Electrons at fillings 1/4, 2/5 and 4/7 of the n = 2 Landau level, with Yukawa repulsion

Spin-polarized electrons on the infinite plane are confined to the n = 2 Landau level, with ν particles per flux quantum. Lengths are in magnetic lengths ℓ, and energies in e²/ℓ. The pair potential is v(r) = exp(−r)/r, with transform v̂(k) = 2π/√(k² + 1). The level's form factor is F = 1 − x + (1/8)x², with x = k². We bound ε, the least interaction energy per particle less the uniform mean field, in this projected model.

Bounds are rounded outwards: lower ones and their terms down, and upper ones (the trial states' energies) up. Gaps and percentages come from the printed numbers.

The guiding centres Rⱼ have a structure factor s = ⟨|Σⱼ exp(ik·Rⱼ)|²⟩/N ≥ 0, averaged over angles and without the mean density's peak. Write x = k² and [f] = ∫s f exp(−x/2) dx. A particle has on average aₘ = 2ν − 2(−1)ᵐ + [Lₘ] ≥ 0 partners of relative angular momentum m, with Laguerre's Lₘ(x). The statistics make aₘ = 0 for even m. Pairs of holes can't be negative in number either, so aₘ ≥ 8 − 4/ν for odd m. With U = (1 − x + (1/8)x²)² v̂/(4π), ε = ε₀ + [U]/2, where ε₀ = −½∫U exp(−x/2) dx = −0.20536, rounded down. Since s ≥ 0, any W ≤ U has [W] ≤ [U]. A certificate is a W whose moment the constraints bound from below. Interval arithmetic proves each inequality for all x > 0.

Those are the pair constraints. For three-fermion operators O, ⟨O†O + OO†⟩ ≥ 0 gives matrix conditions on the same unknowns. T2 is for a pair with odd m and a hole with angular momentum j about it, up to some m + j. Its diagonal is aₘ/4 + [ψ] ≥ 1, where ψ = 2(i!/(i + l)!) xˡ Lᵢ⁽ˡ⁾(x)² exp(−x/2), i = min(m, j) and l = |m − j|. T1 is for three particles, up to some total angular momentum, and starts with 3a₁ + a₃ ≥ 16 − 16/(3ν).

ν = 1/4. Use T2 for m = 3 and j = 2, with ψ = (2/3)x(3 − 3x + (1/2)x²)² exp(−x/2). The optimum with pair constraints alone violates it, with a₃/4 + [ψ] = 0.857.
W = 0.0775L₀ + 0.0386L₂ + 0.01995L₃ + 0.063L₄ + 0.0097L₅ + 0.017ψ = 0.20875 − 0.43755x + 0.57345x²/2 − 0.36895x³/6 + 0.1115x⁴/24 − 0.0097x⁵/120 + 0.017ψ ≤ U

x | 0.5 | 1.3 | 2 | 3.7 | 6.5 | 10 | 15
U | 0.1152 | 0.0026 | 0.0722 | 0.2255 | 0.0087 | 1.847 | 24.94
W | 0.0659 | 0.0024 | 0.0687 | 0.2254 | 0.0080 | 1.793 | 24.90

So [W] = 0.3159 − 0.4175ν + 0.0157a₃ + 0.0097a₅ + 0.017(a₃/4 + [ψ] − 1), and ε ≥ −0.20536 + 0.10576 = −0.09960.

ν = 2/5. Use T2 for m = 1 and j = 1, with ψ = 2(1 − x)² exp(−x/2). The optimum with pair constraints alone violates it, with a₁/4 + [ψ] = 0.779.
W = 0.051L₀ + 0.011975L₁ + 0.0315L₂ + 0.0519L₄ + 0.0065L₅ + 0.0479ψ = 0.152875 − 0.315075x + 0.4079x²/2 − 0.2726x³/6 + 0.0844x⁴/24 − 0.0065x⁵/120 + 0.0479ψ ≤ U

x | 0.5 | 1 | 1.4 | 2 | 4 | 5.9 | 10 | 14.8
U | 0.1152 | 0.0055 | 0.0078 | 0.0722 | 0.2236 | 0.0573 | 1.847 | 23.20
W | 0.0595 | −0.0002 | 0.0077 | 0.0648 | 0.2095 | 0.0568 | 1.766 | 23.15

So [W] = 0.27975 − 0.30575ν + 0.0065a₅ + 0.0479(a₁/4 + [ψ] − 1), and ε ≥ −0.20536 + 0.07872 = −0.12664.

ν = 4/7. Use T2 for m = 1 and j = 1, with ψ = 2(1 − x)² exp(−x/2). The optimum with pair constraints alone violates it, with a₁/4 + [ψ] = 0.816.
W = 0.051L₀ + 0.011925L₁ + 0.0315L₂ + 0.0519L₄ + 0.0064L₅ + 0.0477ψ = 0.152725 − 0.314525x + 0.4069x²/2 − 0.2716x³/6 + 0.0839x⁴/24 − 0.0064x⁵/120 + 0.0477ψ ≤ U

x | 0.5 | 1.3 | 2 | 4 | 5.9 | 10 | 15.1
U | 0.1152 | 0.0026 | 0.0722 | 0.2236 | 0.0573 | 1.847 | 25.84
W | 0.0595 | 0.0025 | 0.0647 | 0.2093 | 0.0569 | 1.763 | 25.83

So [W] ≥ 0.11170 + 0.0064(a₅ − 1) + 0.0477(a₁/4 + [ψ] − 1), and ε ≥ −0.20536 + 0.05585 = −0.14951.

Upper bounds come from Hartree–Fock states. Uniform occupation gives νε₀, and each density wave adds its direct energy less its exchange. Laughlin's 1/p state has aₘ = 0 for m < p, so its energy is at most the largest that the constraints then allow. One crystal that converged poorly is left out.

State | ν = 1/4 | ν = 2/5 | ν = 4/7
uniform occupation | −0.0513 | −0.0821 | −0.1173
stripes | −0.0793 (period 5.9) | −0.1095 (period 6.1) | −0.1372 (period 6.2)
triangular Wigner crystal | −0.0753 | −0.0916 | −0.1241 (of holes)
triangular crystal of 2-particle bubbles | −0.0859 | −0.1070 | −0.1338 (of holes)
triangular crystal of 3-particle bubbles | −0.0711 | −0.1102 | −0.1372 (of holes)
Laughlin fluid | −0.0127 (1/3 with quasiholes) | – | –
triangular crystal of 4-particle bubbles | – | −0.1041 | −0.1341 (of holes)
domains of Laughlin's 1/3 and 2/3 | – | −0.0574 | −0.0975

Optimized lower bounds follow, first from the pair constraints up to a given m, and last with one group of them left out.

Constraints | ν = 1/4 | ν = 2/5 | ν = 4/7 | Time
s ≥ 0 alone | −0.2054 | −0.2054 | −0.2054 | –
m ≤ 1 | −0.2054 | −0.2054 | −0.2054 | 0.08 s
m ≤ 3 | −0.2054 | −0.2054 | −0.2054 | 0.08 s
m ≤ 5 | −0.1028 | −0.1312 | −0.1532 | 0.05 s
m ≤ 7 | −0.0982 | −0.1310 | −0.1531 | 0.08 s
m ≤ 11 | −0.0982 | −0.1306 | −0.1529 | 0.1 s
m ≤ 15 | −0.0980 | −0.1306 | −0.1528 | 0.1 s
m ≤ 19 | −0.0979 | −0.1306 | −0.1528 | 0.1 s
pairs and T1 to 15 | −0.0979 | −0.1257 | −0.1477 | 0.2 s
pairs and T2 to 4 | −0.0979 | −0.1255 | −0.1489 | 0.1 s
pairs and T2 to 10 | −0.0965 | −0.1232 | −0.1468 | 0.5 s
pairs and T1 to 15 and T2 to 16 | −0.0960 | −0.1205 | −0.1448 | 1.0 s
m ≤ 19 without the statistics' zeros | −0.0981 | −0.1307 | −0.1530 | –
m ≤ 19 without aₘ ≥ 0 | −0.1152 | −0.1332 | −0.1528 | –
m ≤ 19 without hole pairs | – | – | −0.1539 | –

With gaps relative to the best trial state's gain over uniform occupation:
At ν = 1/4, −0.0960 ≤ ε ≤ −0.0859 (29%); T1 and T2 close 16% of the gap that pairs leave.
At ν = 2/5, −0.1205 ≤ ε ≤ −0.1102 (37%); T1 and T2 close 50% of the gap that pairs leave.
At ν = 4/7, −0.1448 ≤ ε ≤ −0.1372 (38%); T1 and T2 close 51% of the gap that pairs leave.

The first amplitudes at the relaxations' optima are uncertified, and 0 means under 0.0005.

m | 1 | 3 | 5 | 7
pseudopotential Vₘ | 0.0492 | 0.0490 | 0.0319 | 0.00956
ν = 1/4: aₘ with pair constraints | 0.57 | 0 | 0 | 0
with T1 and T2 | 0.58 | 0 | 0 | 1.32
in the best trial state | 1.00 | 0.05 | 0.28 | 0.75
ν = 2/5: aₘ with pair constraints | 1.68 | 0 | 0 | 4.60
with T1 and T2 | 1.48 | 0.61 | 0.43 | 3.06
in the best trial state | 1.54 | 0.87 | 1.00 | 1.50
ν = 4/7: aₘ with pair constraints | 2.42 | 1.11 | 1.00 | 4.77
with T1 and T2 | 2.20 | 1.58 | 1.45 | 3.33
in the best trial state | 2.18 | 1.78 | 1.92 | 2.28